Barta's bound for the Heisenberg model on a 10-site fragment of the honeycomb lattice

For 10 spins 1/2, H = Σ Sᵢ·Sⱼ over 10 bonds: 1–2, 2–3, 2–5, 3–6, 4–5, 5–8, 6–7, 6–9, 8–9, 8–10. Bound the lowest energy E with total Sᶻ = 1, and the step from E to the lowest energy with Sᶻ = 2.

Bounds are rounded outwards (lower ones down, upper ones up) unless marked “about”. Errors and the step's range come from the printed bounds.

Rotating the sublattice {2,4,6,8} by π about z (Marshall) makes every exchange element −1/2, so E ≥ min Hψ/ψ for any ψ > 0 on the 210 configurations with 4 spins down. By Lieb–Mattis the ground state has spin (6 − 4)/2 = 1, so E is its energy. If a counts antiparallel bonds, ψ = 1 has Hψ/ψ = 2.5 − a. As a is at most 10 and averages 10×2×4×6/(10×9) = 16/3, −7.5 ≤ E ≤ −2.833.

Take ψ = tᵃ with t = 1.39. Exchanging an antiparallel bond's spins adds −½t^(the change in a) to the diagonal energy. The worst configuration at each a:
a | configurations | down spins of the worst | Hψ/ψ
10 | 1 | {2,4,6,8} | −2.5 − ½(4t⁻² + 4t⁻³ + 2t⁻⁴) ≥ −4.548
8 | 13 | {2,5,6,8} | −1.5 − ½(t² + 2 + 2t⁻¹ + t⁻² + 2t⁻³) ≥ −4.817
7 | 32 | {3,5,6,8} | −1 − ½(t + 4 + 2t⁻¹) ≥ −4.415
6 | 46 | {2,5,7,8} | −0.5 − ½(2t² + 2t + 2) ≥ −4.823
5 | 60 | {2,3,5,8} | −½(t³ + 2t² + t + 1) ≥ −4.470
4 | 35 | {3,4,6,9} | 0.5 − ½(2t³ + 2t²) ≥ −4.118
3 | 20 | {2,3,4,5} | 1 − ½(t⁴ + t³ + t²) ≥ −3.176
2 | 3 | {1,2,4,5} | 1.5 − ½(t⁴ + t³) ≥ −1.710
So E ≥ −4.823. Raising t worsens the row a = 6, and lowering it a = 8. Numerically, those values of a hold 11% and 33% of the true state's weight.

For comparison, H is the sum of the stars of 1 and 3 bonds around {2,4,6,8}, with the minima −(1 + 2)/4 and −(3 + 2)/4, so E ≥ −0.75 − 3×1.25 = −4.5.

The eigenvector certifies −4.10620 ≤ E ≤ −4.10619. Barta's and Rayleigh's bounds, each optimized, with parameters counted after symmetry and errors relative to that upper end:
  tᵃ (1 parameter): −4.818 (17%) and −3.846 (6.3%)
  a factor per bond and site (12 parameters): −4.280 (4.2%) and −4.017 (2.2%)
  + pairs at distance 2 (20 parameters): −4.235 (3.1%) and −4.065 (1.0%)
  + all pairs (26 parameters): −4.201 (2.3%) and −4.080 (0.64%)
Rayleigh's best t is about 1.621, and at its unrounded value Barta's bound is about −6.4.

With 3 spins down, such functions give [−3.544, −3.477]. So by them alone the step lies between −3.544 + 4.08 = 0.536 and −3.477 + 4.201 = 0.724. That sector's eigenvector certifies [−3.49289, −3.49288], and the two eigenvectors narrow the difference to [0.6133, 0.61332].